Delsarte–Yudin bounds for 200 particles on the sphere S²² with the long-range repulsion −r

N = 200 classical particles lie on the unit sphere in ℝ²³, and r is the chord between two. The energy E sums −r over all 19900 pairs, and E₀ is its minimum.

Bounds are rounded outwards (lower ones down, upper ones up). Gaps come from the printed bounds, and shares of the gap are rounded so that they add up.

With t = x·y = 1 − r²/2, a pair has f(t) = −(2 − 2t)^(1/2). The zonal polynomials of S²² are P₁ = t, P₂ = (23t² − 1)/22, P₃ = (25t³ − 3t)/22, P₄ = (225t⁴ − 50t² + 1)/176, … By the addition theorem, each structure factor S_k = 1 + (1/100) Σ_pairs P_k(t) is a sum of squares. For h = Σ c_k P_k,
E = 20000 c₀ − 100 h(1) + Σ_pairs (f − h) + 100 Σ_(k≥1) c_k S_k,
so E₀ ≥ 20000 c₀ − 100 h(1) if h ≤ f and c₁, c₂, … ≥ 0.

Where should h touch f? The uniform moments are ⟨t^j⟩ = 0, 1/23, 0, 3/575, … If S₁ to S_m vanished, a particle's 199 partners would have Σ t^j = 200⟨t^j⟩ − 1 = −1, 177/23, −1, 1/23, … up to j = m. Rule m, the Gauss or Radau quadrature for these sums, puts w partners at each root t of a polynomial. As f's derivatives are nonnegative, its Hermite interpolant there is an h ≤ f. Each has c_k ≥ 0, and proves E₀ ≥ 100 Σ w f. The last column is the rule's own 1 + Σ w P_(m+1)(t), which no real configuration can make negative. All entries are calculated from the unrounded t and w.
m | polynomial | t (w) | f(t) | lower bound | S_(m+1)
1 | 199t + 1 | −0.005 (199) | −1.418 | −28214 | −8.0
2 | (t + 1)(207t − 7) | −1 (7.48), 0.034 (191.52) | −2.000, −1.390 | −28119.0 | −7.4
3 | 184t² + 23t − 7 | −0.267 (71.58), 0.142 (127.42) | −1.592, −1.310 | −28084.334 | 0.48
At m = 4 the rule needs w = −0.58 at t = −1. Rule 3 has S₅ = 1.3, S₆ = 1.2, S₇ = 0.90, S₈ = 0.96, S₉ = 1.0, and nothing negative up to k = 16, so by duality those degrees add nothing.

For an explicit h of degree 3, round the nodes to −0.25, −0.25, 0.15, 0.15 (doubled where h is tangent). Calculated unrounded and shown to 7 decimals, f's divided differences are
order 0: −1.5811388, −1.5811388, −1.3038405, −1.3038405
order 1: 0.6324555, 0.6932459, 0.766965
order 2: 0.1519759, 0.1842978
order 3: 0.0808048
h = −1.5811388 + 0.6324555(t + 0.25) + 0.1519759(t + 0.25)² + 0.0808048(t + 0.25)²(t − 0.15)
= −1.414284 + 0.7074334t + 0.1802575t² + 0.0808048t³
= −1.4064467 + 0.71713 P₁ + 0.1724203 P₂ + 0.0711083 P₃.
Here f − h = (t + 0.25)²(t − 0.15)² f⁽⁴⁾(ξ)/24 ≥ 0, h(1) = −0.445788 and E₀ ≥ −28084.36.

The best of 32 numerical descents has, numerically, 200 inequivalent sites, with t from −0.476 to 0.315. Its verified energy gives −28084.334 ≤ E₀ ≤ −28083.486. Random positions average −27983.50, so the correlation energy (the amount that the upper bound saves) is 99.99. Relative to the correlation energy, the gap is 131% at degree 1, 36% at 2 and 0.85% at 3.

Of the remaining gap of 0.848, Σ (f − h) supplies 96.4% (all shares are uncertified, and from unrounded values). Here the trial's pairs are assigned to the relaxed optimum's nearest shell in t:
r | partners, relaxed | partners, trial | share of gap
1.310 | 127 | 130.06 | 58.5%
1.592 | 71.6 | 68.94 | 37.9%
The S_k supply 3.6%. Forbidding P_k at degree 3 adds the last column to the relative gap. A 0 means zero within the solvers' tolerance.
k | c_k | relaxed S_k | trial S_k | share of gap | loss
1 | 0.717 | 0 | 2.3×10⁻¹¹ | under 0.1% | 4800%
2 | 0.172 | 0 | 3.0×10⁻⁵ | 0.1% | 129%
3 | 0.0691 | 0 | 0.0044 | 3.5% | 35%

No slack term can exceed the gap, so a ground state has S₁ ≤ 0.848/(100c₁) ≤ 0.012, or |Σx| ≤ 1.6.